Certifying the spin gap of a C₁₂H₁₂ non-Kekulé diradical with one square in the Hubbard model

The molecule is C₁₂H₁₂, with the SMILES [CH2]C=CC=CC1=CC(C([CH2])=C)=C1. Its 12 carbons, numbered in that order, have one π orbital each, and the 12 bonds are 1–2–…–10, 6–12, 8–12 and 9–11. The Hamiltonian is H = −t Σ hᵢⱼ + U Σ nᵢ↑nᵢ↓, where hᵢⱼ = Σσ (c†ᵢσ cⱼσ + h.c.) hops along a bond. Here t = 1 and U = 1, so energies are in units of t.

For 12 π electrons in this finite lattice model, E(S) is the lowest energy with total spin S. Which spin lies lowest, and by how much?

Bounds are rounded outwards (lower ones down, upper ones up). Gaps and ratios come from the rounded numbers.

The Hückel levels are ±2.335, ±1.786, ±1.502, ±1, ±0.319 and 0 (twice), so 12 free electrons leave an open shell, with two in the two orbitals at 0. That level is spanned by |10⟩ − |11⟩ and |7⟩ − |12⟩, which share no atom. Atoms 1, 3, 5, 7, 9 and 12 form one sublattice, against six in the other, so Lieb's theorem gives S = 0, but not the size of the gap. The table has the first four of the seven possible spins.

S | multiplets | free electrons | E(S) ≤ (Lanczos vector)
0 | 226,512 | −13.88 | −11.3739
1 | 382,239 | −13.88 | −11.3621
2 | 196,625 | −13.25 | −10.8762
3 | 44,044 | −11.25 | −9.2415

The trial states suggest Δ = E(1) − E(0) ≈ 0.0118, but a positive lower bound on Δ needs a lower bound on E(1) above −11.3739. We minimize ⟨H⟩ over moments for which ⟨A†B⟩ is a positive semidefinite matrix, and verify the dual solution in interval arithmetic. The sector enters as ⟨A†Z⟩ = 0 for Z = Σnᵢ − 12 and the total Sᶻ − S and S⁺, which annihilate a multiplet's top state. Moments are averaged over particle–hole conjugation and the four permutations of the atoms that preserve H. Rung 0 draws A and B from 1, cᵢσ, nᵢ, nᵢ↑nᵢ↓, cᵢ↑cᵢ↓ and the spins Sᵢ, and each later rung adds a family, all together with adjoints, spin-rotated images and i ↔ j.

rung | added | moments | seconds | E(0) ≥ | E(1) ≥ | Δ ≥ | Δ ≤
0 | – | 223 and 394 | 0.2 | −13.8847 | −13.8847 | −2.5108 | 2.5226
1 | nᵢ↓cᵢ↑ on the 12 atoms | 290 and 533 | 0.3 | −11.7216 | −11.6042 | −0.2303 | 0.3595
2 | Sᶻᵢcⱼ↑ + S⁻ᵢcⱼ↓ on the 12 bonds | 509 and 1001 | 1.4 | −11.5045 | −11.4640 | −0.0901 | 0.1424
3 | Sᶻᵢcₖ↑ + S⁻ᵢcₖ↓ on the 13 pairs i, k two bonds apart | 870 and 1767 | 5.5 | −11.4238 | −11.4094 | −0.0355 | 0.0617
4 | c†ⱼ↓cᵢ↑cᵢ↓ on the 12 bonds | 1325 and 2713 | 15 | −11.4207 | −11.4061 | −0.0322 | 0.0586
5 | nᵢcⱼ↑ on the 12 bonds | 1874 and 3866 | 38 | −11.4002 | −11.3866 | −0.0127 | 0.0381

No rung proves Δ > 0: the last leaves 0.0245 between the bounds on E(1), which is 2.1 times the expected gap. The differences of each rung's two lower bounds, 0.1174, 0.0405, 0.0144, 0.0146 and 0.0136 from rung 1 on, are only estimates. At rung 3, a rotation-invariant mixture with only ⟨S²⟩ ≥ 2 has 870 moments and gives E(1) ≥ −11.4238, a loss of 0.0144. Keeping Sᶻ = 1 but dropping the condition on S⁺ gives −11.4094, with no loss at these digits.

Some uncertified moments at rung 5, beside the symmetry-averaged trial states', are:

moment | S = 0, optimum | S = 0, trial | S = 1, optimum | S = 1, trial
⟨Sᶻ₁⟩ | 0.000 | 0.000 | 0.002 | −0.004
⟨Sᶻ₂⟩ | 0.000 | 0.000 | 0.0003 | 0.001
⟨Sᶻ₃⟩ | 0.000 | 0.000 | 0.001 | −0.004
⟨Sᶻ₄⟩ | 0.000 | 0.000 | 0.001 | 0.001
⟨Sᶻ₅⟩ | 0.000 | 0.000 | 0.001 | −0.003
⟨Sᶻ₆⟩ | 0.000 | 0.000 | −0.004 | −0.006
⟨Sᶻ₇⟩ | 0.000 | 0.000 | 0.257 | 0.262
⟨Sᶻ₈⟩ | 0.000 | 0.000 | −0.011 | −0.014
⟨h₁₂⟩ | 1.664 | 1.681 | 1.664 | 1.680
⟨h₂₃⟩ | 0.994 | 0.979 | 0.995 | 0.979
⟨h₃₄⟩ | 1.454 | 1.474 | 1.453 | 1.473
⟨h₄₅⟩ | 1.093 | 1.073 | 1.094 | 1.074
⟨h₅₆⟩ | 1.371 | 1.394 | 1.369 | 1.392
⟨h₆₇⟩ | 0.814 | 0.803 | 0.816 | 0.806
⟨h₇₈⟩ | 1.055 | 1.065 | 1.059 | 1.070
⟨h₈₉⟩ | 0.805 | 0.792 | 0.791 | 0.774
electrons per orbital at −1.000 | 1.975 | 1.973 | 1.976 | 1.976
electrons per orbital at −0.319 | 1.903 | 1.940 | 1.905 | 1.946
electrons per orbital at 0.000 | 1.000 | 1.000 | 1.000 | 1.000
electrons per orbital at 0.319 | 0.097 | 0.060 | 0.096 | 0.054

For other values of U the first rungs give these lower bounds on Δ.

U | E(0) ≤ | E(1) ≤ | difference | rung 1 | rung 2 | rung 3
2 | −9.329 | −9.295 | 0.034 | −0.578 | −0.223 | −0.107
4 | −6.491 | −6.440 | 0.051 | −0.984 | −0.395 | −0.190
8 | −3.796 | −3.768 | 0.028 | −0.975 | −0.391 | −0.147
16 | −2.004 | −1.991 | 0.013 | −0.635 | −0.247 | −0.064